The one-dimensional soft-Coulomb model of [He–H–H–H]³⁺

Two electrons on a continuous line repel by w(r) = 1/√(r² + 1), in atomic units. Fixed nuclei of charges 2, 1, 1 and 1 at x = −3.75, −1.25, 1.25 and 3.75 attract each with v(x) = −2/√((x + 3.75)² + 1) − 1/√((x + 1.25)² + 1) − 1/√((x − 1.25)² + 1) − 1/√((x − 3.75)² + 1). E is the lowest singlet. Nuclear repulsion is not included.

Bounds, including those on v, orbital energies and Onsager's cost, are rounded outwards (lower ones down, upper ones up). Tabulated gaps and the percentage recovered come from the printed numbers.

Cutting the line at ±10 with Neumann conditions can only lower E, and v ≥ −0.591 outside. With one or two electrons out there, their repulsion dropped and the rest bounded as below, the energy is at least −2.291 − 0.591 = −2.882 or −2 × 0.591 = −1.182. So a lower bound for |x| < 10 holds on the whole line, up to −2.882.

At the nuclei, v(−3.75) = −2 − 1/√7.25 − 1/√26 − 1/√57.25 = −2.700, v(−1.25) = −2/√7.25 − 1 − 1/√7.25 − 1/√26 = −2.310, v(1.25) = −2/√26 − 1/√7.25 − 1 − 1/√7.25 = −2.135 and v(3.75) = −2/√57.25 − 1/√26 − 1/√7.25 − 1 = −1.832. Inside the cuts, orbitals 1 to 5 have energies of at least −2.291, −1.978, −1.738, −1.454, −1.199. Dropping w gives E ≥ −2 × 2.291 = −4.582.

Onsager: w is positive definite, so the two electrons with countercharges 0.8, 0.6, 0.3 and 0.1 at −3.75, −1.25, 1.25 and 3.75 have energy ≥ 0, self-terms included. In place of their repulsion, v becomes −1.2/√((x + 3.75)² + 1) − 0.4/√((x + 1.25)² + 1) − 0.7/√((x − 1.25)² + 1) − 0.9/√((x − 3.75)² + 1), at a cost of ½(2 + 0.8² + 0.6² + 0.3² + 0.1²)w(0) + 0.69w(2.5) + 0.3w(5) + 0.08w(7.5) ≤ 1.876. The new levels inside the cuts give E ≥ −2 × 1.311 − 1.876 = −4.498, recovering 15% of w's effect (about 0.558).

A preliminary trial state gives E ≤ −4.02. Bazley's inequality w ≥ P[P(w + c)⁻¹P]⁻¹P − c holds for any projection P and shift c > 0. If P keeps the orbital products with energy under the cutoff −4.02 + c, all others stay at or above −4.02, and a finite matrix gives the bound. For the orbitals (1,1) alone, ⟨w⟩ ≈ 0.681 would become 1/1.5586 − 0.05 ≈ 0.592 at c = 0.05. The cutoff −3.97 keeps (1,1), (1,2) and (1,3), where 1/(w + 0.05) ≈ [[1.559, −0.337, 0.117], [−0.337, 2.340, −0.974], [0.117, −0.974, 3.059]]. From unrounded entries and orbital energies, H becomes [[−3.969, 0.098, 0.006], [0.098, −3.812, 0.158], [0.006, 0.158, −3.701]], which gives −4.032. The best trial state's main configurations in the first eight orbitals have these uncertified weights.
orbitals | energy | in that matrix's lowest state | in the best trial state
(1,1) | −2 × 2.291 = −4.582 | 0.6591 | 0.5575
(1,2) | −2.291 − 1.978 = −4.269 | 0.2834 | 0.3124
(1,3) | −2.291 − 1.738 = −4.029 | 0.0574 | 0.0739
(2,2) | −2 × 1.978 = −3.956 | left out | 0.0473
(2,3) | −1.978 − 1.738 = −3.716 | left out | 0.0040
(1,4) | −2.291 − 1.454 = −3.745 | left out | 0.0025
(1,5) | −2.291 − 1.199 = −3.490 | left out | 0.0012
all others | – | 0.0001 | 0.0012

Rayleigh–Ritz with walls at ±10 gives upper bounds, and gaps are relative to w's effect, 0.558.
c | cutoff | Neumann states | lower | upper | gap | time
0.05 | −3.97 | 3 | −4.032 | −3.987 | 8.1% | 30 ms
0.7 | −3.32 | 9 | −4.0244 | −4.0229 | 0.27% | 30 ms
1.5 | −2.52 | 23 | −4.02396 | −4.02355 | 0.073% | 40 ms
3 | −1.02 | 70 | −4.023848 | −4.023776 | 0.013% | 50 ms
10 | 5.98 | 306 | −4.0238277 | −4.0238256 | 0.00038% | 0.13 s
At the fixed cutoff −1.02, c = 0.15 gives −4.024149, c = 1.5 gives −4.023899, c = 3 gives −4.023848 and c = 3.3 gives only the omitted states' −1.02 − 3.3 = −4.32. Altogether −4.0238277 ≤ E ≤ −4.0238256. Even without w, the enclosures of the orbital energies would leave a gap of 6.5×10⁻⁷.

Moving the four nuclei gives:
spacings | nuclear repulsion | that plus E
1.5, 1.5, 1.5 | 4w(1.5) + 3w(3) + 2w(4.5) = 3.6013 | [−1.39754, −1.39752]
2, 2, 2 | 4w(2) + 3w(4) + 2w(6) = 2.8453 | [−1.58796, −1.58795]
2.5, 2.5, 2.5 | 4w(2.5) + 3w(5) + 2w(7.5) = 2.33823855 | [−1.6855892, −1.6855870]
3, 3, 3 | 4w(3) + 3w(6) + 2w(9) = 1.9790 | [−1.74209, −1.74208]
4, 4, 4 | 4w(4) + 3w(8) + 2w(12) = 1.5083 | [−1.80653, −1.80652]
The total falls at each step outwards.